Single positivity conditions for spinless fermions on a graph of six sites and six bonds

The c are fermion operators, and n = c†c. There are N particles. Enclose the lowest eigenvalue E₀ of
  (a) H = 8n₁n₂ + 8n₂n₃ + 6n₂n₄ + 6n₂n₅ + 6n₄n₅ + 6n₅n₆ + (c†₁c₂ + c†₂c₃ − c†₂c₄ − c†₂c₅ + c†₄c₅ − c†₅c₆ + h.c.); N = 2
  (b) H = 6n₁n₂ + 6n₂n₃ + 6n₂n₄ + 6n₂n₅ + 6n₄n₅ + 6n₅n₆ − (c†₁c₂ + c†₂c₃ + c†₂c₄ + c†₂c₅ + c†₄c₅ + c†₅c₆ + h.c.); N = 4

Bounds are rounded outwards (lower ones down, upper ones up). Percentages come from the rounded numbers as printed.

(a) H is unchanged by complex conjugation and the site permutation (1 3). Average the ground state over the group that these generate, and write ≃ between operators that then have equal means. Then H ≃ 4c†₁c₂ − 2c†₂c₄ − 2c†₂c₅ + 2c†₄c₅ − 2c†₅c₆ + 16n₁n₂ + 6n₂n₄ + 6n₂n₅ + 6n₄n₅ + 6n₅n₆. The aim is to write this as a constant plus positive multiples of operators P with ⟨P⟩ ≥ 0. Below, |A|² is A†A. The standard conditions D, Q and G are A†A for A made of cc, c†c† and c†c, while T1 and T2 are A†A + AA† for ccc and c†cc.

With inequalities on single sites and bonds, the operators are
  P₁ = 2 − Σn ≃ 2 − 2n₁ − n₂ − n₄ − n₅ − n₆ (mean 0)
  P₂ = n₁n₂ (D)
  P₃ = |2n₁(1 − n₂) + c†₁c₂|² = 4n₁ + n₂ − 5n₁n₂ + (2c†₁c₂ + h.c.) ≃ 4n₁ + n₂ + 4c†₁c₂ − 5n₁n₂
  P₄ = n₂n₄ (D)
  P₅ = (1 − n₂)(1 − n₄) = 1 − n₂ − n₄ + n₂n₄ (Q)
  P₆ = |n₂(1 − n₄) − c†₂c₄|² = n₂ + n₄ − 2n₂n₄ − (c†₂c₄ + h.c.) ≃ n₂ + n₄ − 2c†₂c₄ − 2n₂n₄
  P₇ = |n₂(1 − n₄) − 2c†₂c₄|² = n₂ + 4n₄ − 5n₂n₄ − (2c†₂c₄ + h.c.) ≃ n₂ + 4n₄ − 4c†₂c₄ − 5n₂n₄
  P₈ = n₂n₅ (D)
  P₉ = (1 − n₂)(1 − n₅) = 1 − n₂ − n₅ + n₂n₅ (Q)
  P₁₀ = |n₂(1 − n₅) − c†₂c₅|² = n₂ + n₅ − 2n₂n₅ − (c†₂c₅ + h.c.) ≃ n₂ + n₅ − 2c†₂c₅ − 2n₂n₅
  P₁₁ = n₄n₅ (D)
  P₁₂ = |n₄(1 − n₅) + c†₄c₅|² = n₄ + n₅ − 2n₄n₅ + (c†₄c₅ + h.c.) ≃ n₄ + n₅ + 2c†₄c₅ − 2n₄n₅
  P₁₃ = n₅n₆ (D)
  P₁₄ = |n₅(1 − n₆) − 2c†₅c₆|² = n₅ + 4n₆ − 5n₅n₆ − (2c†₅c₆ + h.c.) ≃ n₅ + 4n₆ − 4c†₅c₆ − 5n₅n₆
Then 6H ≃ 12P₁ + 126P₂ + 6P₃ + 47P₄ + 2P₅ + 4P₆ + P₇ + 45P₈ + 3P₉ + 6P₁₀ + 48P₁₁ + 6P₁₂ + 51P₁₃ + 3P₁₄ − 29, so E₀ ≥ −29/6 ≥ −4.8334.

Allowing triangles too, the new operators are
  P₁₅ = n₄
  P₁₆ = (1 − n₁)(1 − n₂) = 1 − n₁ − n₂ + n₁n₂ (Q)
  P₁₇ = |n₁(1 − n₂) + c†₁c₂|² = n₁ + n₂ − 2n₁n₂ + (c†₁c₂ + h.c.) ≃ n₁ + n₂ + 2c†₁c₂ − 2n₁n₂
  P₁₈ = |n₅(1 − n₆) − c†₅c₆|² = n₅ + n₆ − 2n₅n₆ − (c†₅c₆ + h.c.) ≃ n₅ + n₆ − 2c†₅c₆ − 2n₅n₆
  P₁₉ = |c₂ − c₄ − c₅|² = n₂ + n₄ + n₅ − (c†₂c₄ + c†₂c₅ − c†₄c₅ + h.c.) ≃ n₂ + n₄ + n₅ − 2c†₂c₄ − 2c†₂c₅ + 2c†₄c₅
  P₂₀ = n₂n₄n₅ + (1 − n₂)(1 − n₄)(1 − n₅) = 1 − n₂ − n₄ − n₅ + n₂n₄ + n₂n₅ + n₄n₅ (T1)
Then 3H ≃ 3P₁ + 59P₂ + P₃ + 15P₄ + 15P₈ + 15P₁₁ + 24P₁₃ + 3P₁₅ + 2P₁₆ + 4P₁₇ + 3P₁₈ + 3P₁₉ + 3P₂₀ − 11, so E₀ ≥ −11/3 ≥ −3.6667.

For an upper bound, take the state (unnormalized; a ket lists its sites' occupations, and its own creation operators stand in the order of those sites):
  2|100100⟩ − 4|100010⟩ − 5|100001⟩ − |010100⟩ + 2|010010⟩ + 7|010001⟩ + 2|001100⟩ − 4|001010⟩ − 5|001001⟩ + |000110⟩ + 3|000101⟩ on sites 1, 2, 3, 4, 5 and 6, with ⟨c†₁c₂⟩ = ⟨c†₂c₃⟩ = −45/154, ⟨c†₂c₄⟩ = 23/154, ⟨c†₂c₅⟩ = ⟨n₂n₄⟩ = ⟨n₄n₅⟩ = 1/154, ⟨c†₄c₅⟩ = −9/77, ⟨c†₅c₆⟩ = 57/154, ⟨n₁n₂⟩ = ⟨n₂n₃⟩ = ⟨n₅n₆⟩ = 0, ⟨n₂n₅⟩ = 2/77
This gives 4·(−45/154) − 2·(23/154) − 2·(1/154) + 2·(−9/77) − 2·(57/154) = −27/11 from the hopping and 12·(1/154) + 6·(2/77) = 18/77 from the interaction. So ⟨H⟩ = −171/77 ≤ −2.2207.

Hence −3.6667 ≤ E₀ ≤ −2.2207, a gap of 59% of the energy that the trial state gains by hopping (2.455). Numerically (uncertified) E₀ ≈ −2.2459, so the lower bound has 98% of the slack.

(b) Average as before. Then H ≃ −4c†₁c₂ − 2c†₂c₄ − 2c†₂c₅ − 2c†₄c₅ − 2c†₅c₆ + 12n₁n₂ + 6n₂n₄ + 6n₂n₅ + 6n₄n₅ + 6n₅n₆.

With inequalities on single sites and bonds, the operators are
  P₁ = Σn − 4 ≃ −4 + 2n₁ + n₂ + n₄ + n₅ + n₆ (mean 0)
  P₂ = (1 − n₁)(1 − n₂) = 1 − n₁ − n₂ + n₁n₂ (Q)
  P₃ = |n₁(1 − n₂) − 5c†₁c₂|² = n₁ + 25n₂ − 26n₁n₂ − (5c†₁c₂ + h.c.) ≃ n₁ + 25n₂ − 10c†₁c₂ − 26n₁n₂
  P₄ = n₂n₄ (D)
  P₅ = (1 − n₂)(1 − n₄) = 1 − n₂ − n₄ + n₂n₄ (Q)
  P₆ = |3n₂(1 − n₄) − c†₂c₄|² = 9n₂ + n₄ − 10n₂n₄ − (3c†₂c₄ + h.c.) ≃ 9n₂ + n₄ − 6c†₂c₄ − 10n₂n₄
  P₇ = |5n₂(1 − n₄) − c†₂c₄|² = 25n₂ + n₄ − 26n₂n₄ − (5c†₂c₄ + h.c.) ≃ 25n₂ + n₄ − 10c†₂c₄ − 26n₂n₄
  P₈ = n₂n₅ (D)
  P₉ = |n₂(1 − n₅) − c†₂c₅|² = n₂ + n₅ − 2n₂n₅ − (c†₂c₅ + h.c.) ≃ n₂ + n₅ − 2c†₂c₅ − 2n₂n₅
  P₁₀ = n₄n₅ (D)
  P₁₁ = (1 − n₄)(1 − n₅) = 1 − n₄ − n₅ + n₄n₅ (Q)
  P₁₂ = |n₄(1 − n₅) − 3c†₄c₅|² = n₄ + 9n₅ − 10n₄n₅ − (3c†₄c₅ + h.c.) ≃ n₄ + 9n₅ − 6c†₄c₅ − 10n₄n₅
  P₁₃ = (1 − n₅)(1 − n₆) = 1 − n₅ − n₆ + n₅n₆ (Q)
  P₁₄ = |5n₅(1 − n₆) − c†₅c₆|² = 25n₅ + n₆ − 26n₅n₆ − (5c†₅c₆ + h.c.) ≃ 25n₅ + n₆ − 10c†₅c₆ − 26n₅n₆
Then 120H ≃ 1320P₁ + 2688P₂ + 48P₃ + 806P₄ + 342P₅ + 35P₆ + 3P₇ + 960P₈ + 120P₉ + 64P₁₀ + 1056P₁₁ + 40P₁₂ + 1344P₁₃ + 24P₁₄ − 150, so E₀ ≥ −5/4 = −1.25.

Allowing triangles too, the new operators are
  P₁₅ = 1 − n₁
  P₁₆ = n₁n₂ (D)
  P₁₇ = |n₄(1 − n₅) − 5c†₄c₅|² = n₄ + 25n₅ − 26n₄n₅ − (5c†₄c₅ + h.c.) ≃ n₄ + 25n₅ − 10c†₄c₅ − 26n₄n₅
  P₁₈ = n₅n₆ (D)
  P₁₉ = n₂n₄n₅ + (1 − n₂)(1 − n₄)(1 − n₅) = 1 − n₂ − n₄ − n₅ + n₂n₄ + n₂n₅ + n₄n₅ (T1)
Then 5H ≃ 52P₁ + 92P₂ + 2P₃ + 16P₄ + P₇ + 5P₉ + 2P₁₀ + 14P₁₁ + 53P₁₃ + P₁₄ + 14P₁₅ + 20P₁₆ + P₁₇ + 3P₁₈ + 40P₁₉ − 5, so E₀ ≥ −1.

For an upper bound, take the state:
  |111001⟩ − |110101⟩ − |101110⟩ − 7|101101⟩ − |101011⟩ − |011101⟩ on sites 1, 2, 3, 4, 5 and 6, with ⟨c†₁c₂⟩ = ⟨c†₂c₃⟩ = ⟨c†₂c₄⟩ = ⟨c†₄c₅⟩ = ⟨c†₅c₆⟩ = 7/54, ⟨c†₂c₅⟩ = ⟨n₄n₅⟩ = ⟨n₅n₆⟩ = 1/54, ⟨n₁n₂⟩ = ⟨n₂n₃⟩ = ⟨n₂n₄⟩ = 1/27, ⟨n₂n₅⟩ = 0
This gives −10·(7/54) − 2·(1/54) = −4/3 from the hopping and 18·(1/27) + 12·(1/54) = 8/9 from the interaction. So ⟨H⟩ = −4/9 ≤ −0.4444.

Hence −1 ≤ E₀ ≤ −0.4444, a gap of 42% of the energy that the trial state gains by hopping (1.333). Numerically E₀ ≈ −0.5856, so the lower bound has 75% of the slack.